Onsager's bound for 22 line charges in a round harmonic trap

22 classical line charges (or point vortices) move in a plane: 10 of kind A (charge q = 1, stiffness s = 1) and 12 of kind B (charge q = 1, stiffness s = 6). A pair at distance r has the energy −qq′ ln r, and the trap gives each particle qsρ²/2, where ρ is its distance from the centre. Enclose the lowest energy E₀.

Bounds are rounded outwards (lower ones down, upper ones up). Percentage gaps come from the printed bounds.

Onsager's idea is to smear each charge over a disc of radius a. By Newton's theorem that can only lower the repulsions, and it adds the self-energy q²(1/8 − ½ ln a). The result is a charged fluid, whose energy is convex in its density, so it can't lie below the fluid's equilibrium.

The fluid. A layer that encloses the charge y balances at ρ² = y/s, and adds (y/2)(1 − ln(y/s)) per unit charge, whose integral is y²(3/8 − ¼ ln(y/s)). Stiffer kinds lie inside, with empty gaps between them.
kind | y | ρ | energy
B | 0 to 12 | 0 to 1.414 | 29.0467
A | 12 to 22 | 3.464 to 4.69 | −157.0595
The total is −128.0128.

Smearing also raises a particle's trap energy by (1/4)qsa². The two costs are least at a² = q/s, when the disc has the fluid's density, and then total q²(3/8 − ½ ln a). The table uses the unrounded a.
kind | a | cost each | cost in all
A | 1 | 0.375 | 3.7500
B | 0.4082 | 0.82294 | 9.8753
Subtracting 13.6253 gives E₀ ≥ −141.639.

The best of 300 numerical descents gives −141.639 ≤ E₀ ≤ −141.014. Its particles lie at these ρ:
kind | fluid | crystal | 2a | median distance to the nearest particle of any kind
A | 3.46–4.69 | 10 at 4.06 | 2.00 | 2.51
B | 0.00–1.41 | 3 at 0.42, 9 at 1.04–1.10 | 0.82 | 0.71

Overlapping discs account for 1.5% of the gap (uncertified, from unrounded values): 18 BB pairs within 0.82, the closest at 0.71. The rest is the smeared crystal's energy above the fluid's. Relative to Σq² = 22, the gap is 2.8%. Other shapes, each at its best size, do no better:
smearing | lower bound | gap
hollow rings | −142.71 | 7.7%
Gaussian clouds | −142.07 | 4.8%
discs of one radius, 0.518 | −143.50 | 11%